A one-dimensional cluster A₆B with contact forces

The real line holds six bosons A of mass 2 and one particle B of mass 1. H = Σpᵢ²/2mᵢ + Σgᵢⱼδ(xᵢ − xⱼ) over 21 pairs (ħ = 1), where g(AA) = −1 and g(AB) = −1. Is A₆B stable, and where is the bottom E of its spectrum?

Decimal bounds, including those on the margin of stability, are rounded outwards (lower ones down, upper ones up). Percentages come from the printed bounds.

A pair of reduced mass μ has the cusp exp(−κ|x|), with κ = −μg: κ(AA) = 1 × 1 = 1 and κ(AB) = 1 × 2/3 = 2/3. So A₂ is bound at −½ × 1 × 1 = −1/2 and AB is bound at −½ × 2/3 × 1 = −1/3.

Hall–Post: the internal kinetic energy is the sum of the pairs' relative ones with weights (mᵢ + mⱼ)/13, and each weight divides that pair's energy. That gives E ≥ −15 × (1/2)/(4/13) − 6 × (1/3)/(3/13) = −793/24 ≥ −33.0417.

Barta: E is at least the least Hψ/ψ of any positive ψ. The product ψ of the 21 cusps cancels every δ, and decays in each gap at the rate a = Σκ of the pairs spanning it. With vᵢ = −∂ᵢ ln ψ/mᵢ, the four orderings up to reflection have
ordering | a | v | Hψ/ψ = −Σ½mv² | probability
AAAAAAB | 17/3, 28/3, 11, 32/3, 25/3, 4 | −17/6, −11/6, −5/6, 1/6, 7/6, 13/6, 4 | −289/36 − 121/36 − 25/36 − 1/36 − 49/36 − 169/36 − 8 = −157/6 | 0.3785
AAAAABA | 17/3, 28/3, 11, 32/3, 25/3, 17/3 | −17/6, −11/6, −5/6, 1/6, 7/6, 8/3, 17/6 | −289/36 − 121/36 − 25/36 − 1/36 − 49/36 − 32/9 − 289/36 = −451/18 | 0.2672
AAAABAA | 17/3, 28/3, 11, 32/3, 28/3, 17/3 | −17/6, −11/6, −5/6, 1/6, 4/3, 11/6, 17/6 | −289/36 − 121/36 − 25/36 − 1/36 − 8/9 − 121/36 − 289/36 = −439/18 | 0.2386
AAABAAA | 17/3, 28/3, 11, 11, 28/3, 17/3 | −17/6, −11/6, −5/6, 0, 5/6, 11/6, 17/6 | −289/36 − 121/36 − 25/36 − 25/36 − 121/36 − 289/36 = −145/6 | 0.1157
The least value, in AAAAAAB, proves E ≥ −157/6 ≥ −26.1667. The probabilities go as 1/Πa, halved for AAABAAA with no separate mirror image, and averaging with their unrounded values gives E ≤ −353/14 ≤ −25.2142.

The v need not be a gradient. Squaring ∂ᵢ + mᵢvᵢ proves E ≥ −max Σ½mv² whenever the separation speeds of two neighbours, before and after their exchange, add up to at least −2g: 2 for AA and 2 for AB. The optimum rounds to this, with v reversed and negated in mirror images.
ordering | v | Σ½mv²
AAAAAAB | −2.81, −1.81, −0.81, 0.19, 1.19, 2.19, 3.78 | 25.2208
AAAAABA | −2.84, −1.84, −0.84, 0.16, 1.16, 2.52, 2.93 | 25.2881
AAAABAA | −2.86, −1.86, −0.86, 0.14, 1.26, 1.9, 2.9 | 25.2122
AAABAAA | −2.88, −1.88, −0.88, 0, 0.88, 1.88, 2.88 | 25.2064
In AAAAAAB, for instance, AA has 2 × 1 = 2 and AB has 1.59 + 0.41 = 2 with AAAAABA. Hence E ≥ −25.2881.

For an upper bound, let the rate in a gap depend freely on the two groups that it separates: a = 5.7 for A–A₅B, 3.8 for B–A₆, 9.4 for A₂–A₄B, 8.3 for AB–A₅, 11 for A₃–A₃B and 10.7 for A₂B–A₄.
ordering | probability | v | Σ½mv² | contacts Σga
AAAAAAB | 0.3935 | −2.85, −1.85, −0.8, 0.15, 1.2, 2.25, 3.8 | 25.93 | −5.7 − 9.4 − 11 − 10.7 − 8.3 − 3.8 = −48.9
AAAAABA | 0.2623 | −2.85, −1.85, −0.8, 0.15, 1.2, 2.6, 2.85 | 25.15 | −5.7 − 9.4 − 11 − 10.7 − 8.3 − 5.7 = −50.8
AAAABAA | 0.2316 | −2.85, −1.85, −0.8, 0.15, 1.3, 1.85, 2.85 | 24.60 | −5.7 − 9.4 − 11 − 10.7 − 9.4 − 5.7 = −51.9
AAABAAA | 0.1126 | −2.85, −1.85, −0.8, 0, 0.8, 1.85, 2.85 | 24.37 | −5.7 − 9.4 − 11 − 11 − 9.4 − 5.7 = −52.2
The unrounded entries give E ≤ −25.2238, and sums of 3, 8 and 24 such functions, which lack in–out correlation between identical particles, give −25.2273, −25.2277 and −25.2280 (0.51 s).

Against E ≤ −25.2280, relative gaps are 31% for Hall–Post, 3.7% for Barta and 0.027% for the unrounded v, whose bound is −25.2348 (20 ms). Uncertified, the optimum's multipliers (and the trial state) give probability 0.403 (0.395) to AAAAAAB, 0.261 (0.263) to AAAAABA and 0.227 (0.231) to AAAABAA, the trial state's three likeliest orderings, while ⟨δ⟩ is 2.54 (2.54) for AA and 2.06 (2.05) for AB.

The same bound on the fragments gives thresholds of −35/2 for B + A₆, at least −15.4905 for A + A₅B, −31/3 for AB + A₅, at least −9.1282 for A₂ + A₄B, at least −6.5496 for A₂B + A₄ and at least −6.1478 for A₃ + A₃B. So A₆B is stable, by at least 7.7280 and at most 7.7348, against B + A₆.